Two-photon Rabi model with a Stark term: fourth level of a sector

A doublet (σz = ±1, σ₊ = σ₋† = |↑⟩⟨↓|) couples to an untruncated oscillator a. In units of a's quantum,
H = a†a + 2.5σz − 0.1σz a†a + 0.1(a² + a†²)(σ₊ + σ₋).
Enclose the fourth-lowest eigenvalue E among the states that H connects to |0,↓⟩ (no quanta).

Bounds are rounded outwards (lower ones down, upper ones up). Gaps and percentage errors come from the printed numbers.

a²σ₊ annihilates |0,↓⟩, and a†²σ₊ and a†²σ₋ alternately generate |0,↓⟩, |2,↑⟩, |4,↓⟩, |6,↑⟩, |8,↓⟩, …. In this chain d(n) = ⟨n|H|n⟩ and β(n) = ⟨n−1|H|n⟩², counting sites from 0.
|4j,↓⟩: d(2j) = 4j − 2.5 + 0.1(4j) = 4.4j − 2.5, β(2j) = 0.01(4j)(4j−1).
|4j+2,↑⟩: d(2j+1) = (4j+2) + 2.5 − 0.1(4j+2) = 3.6j + 4.3, β(2j+1) = 0.01(4j+2)(4j+1).
Thus d = −2.5, 4.3, 1.9, 7.9, 6.3, 11.5, 10.7, 15.1, … and β = 0, 0.02, 0.12, 0.3, 0.56, 0.9, 1.32, 1.82, ….

For any weight q > 0, a link can lower the energy by at most qψ(n)² + (β/q)ψ(n−1)², by a completed square. So H ≥ diag R, with R(n) = d(n) − q(n) − β(n+1)/q(n+1) and q(0) = 0. For the tail, q(2j) = 0.32(4j) and q(2j+1) = 0.32(4j+2) give
R(2j) = 4.4j − 2.5 − 0.32(4j) − 0.03125(4j+1) = 2.995j − 2.53125,
R(2j+1) = 3.6j + 4.3 − 0.32(4j+2) − 0.03125(4j+3) = 2.195j + 3.56625.
Beyond site 7, R(n) ≥ R(8) = 9.44875 ≥ x = 5.865, so there the pivots of H − x, eliminated inwards by p(n) = d(n) − x − β(n+1)/p(n+1), are at least q(n). From q(8) = 5.12, rounding down:
p(7): 9.235 − 2.4/5.12 → 8.766
p(6): 4.835 − 1.82/8.766 → 4.627
p(5): 5.635 − 1.32/4.627 → 5.349
p(4): 0.435 − 0.9/5.349 → 0.266
p(3): 2.035 − 0.56/0.266 → −0.071
p(2): −3.965 + 0.3/0.071 → 0.26
p(1): −1.565 − 0.12/0.26 → −2.027
p(0): −8.365 + 0.02/2.027 → −8.356
With three negative pivots, Sylvester's law of inertia allows at most three levels below x, so E ≥ 5.865.

Cutting the chain after site 7 can only raise each level (Ritz). At x = 5.867, rounding up:
p(7): 9.233 → 9.233
p(6): 4.833 − 1.82/9.233 → 4.636
p(5): 5.633 − 1.32/4.636 → 5.349
p(4): 0.433 − 0.9/5.349 → 0.265
p(3): 2.033 − 0.56/0.265 → −0.08
p(2): −3.967 + 0.3/0.08 → −0.217
p(1): −1.567 + 0.12/0.217 → −1.014
p(0): −8.367 + 0.02/1.014 → −8.347
Four are negative, so E < 5.867.

Likewise, with more digits and enough sites to converge, for levels 1 to 5:
level | uncoupled | lower | upper
1 | −2.5 | −2.5030 | −2.5029
2 | 1.9 | 1.8018 | 1.8019
3 | 4.3 | 4.3501 | 4.3502
4 | 6.3 | 5.8664 | 5.8665
5 | 7.9 | 8.1988 | 8.1989
Levels 3 and 4 stay at least 1.51 apart.

Levels 3 to 5 have the mean spacing D ≈ 1.92. Each row is a separate certificate, whose pivots keep more digits than the worked ones.
last site kept | lower (pivots) | upper (chain cut there) | gap/D | time
3 | 3.45 (tail) | 7.95 | 2.3 | 4 ms
4 | 5.76 | 6.02 | 0.14 | 3 ms
5 | 5.8648 | 5.8738 | 0.0047 | 3 ms
6 | 5.86606 | 5.86674 | 3.5e-4 | 3 ms
8 | 5.86641552 | 5.86641613 | 3.2e-7 | 3 ms
9 | 5.866415853 | 5.866415867 | 7.3e-9 | 3 ms
(tail): set by the least R further out.

The uncertified eigenvector's largest weights are 86.1% on |8,↓⟩, 10.8% on |6,↑⟩ and 2.7% on |10,↑⟩, with ⟨a†a⟩ ≈ 7.84 and ⟨σz⟩ ≈ −0.729. Second-order perturbation theory about site 4 gives 6.3 − 0.56/1.6 − 0.9/5.2 ≈ 5.777, which is too low by 4.7% of D.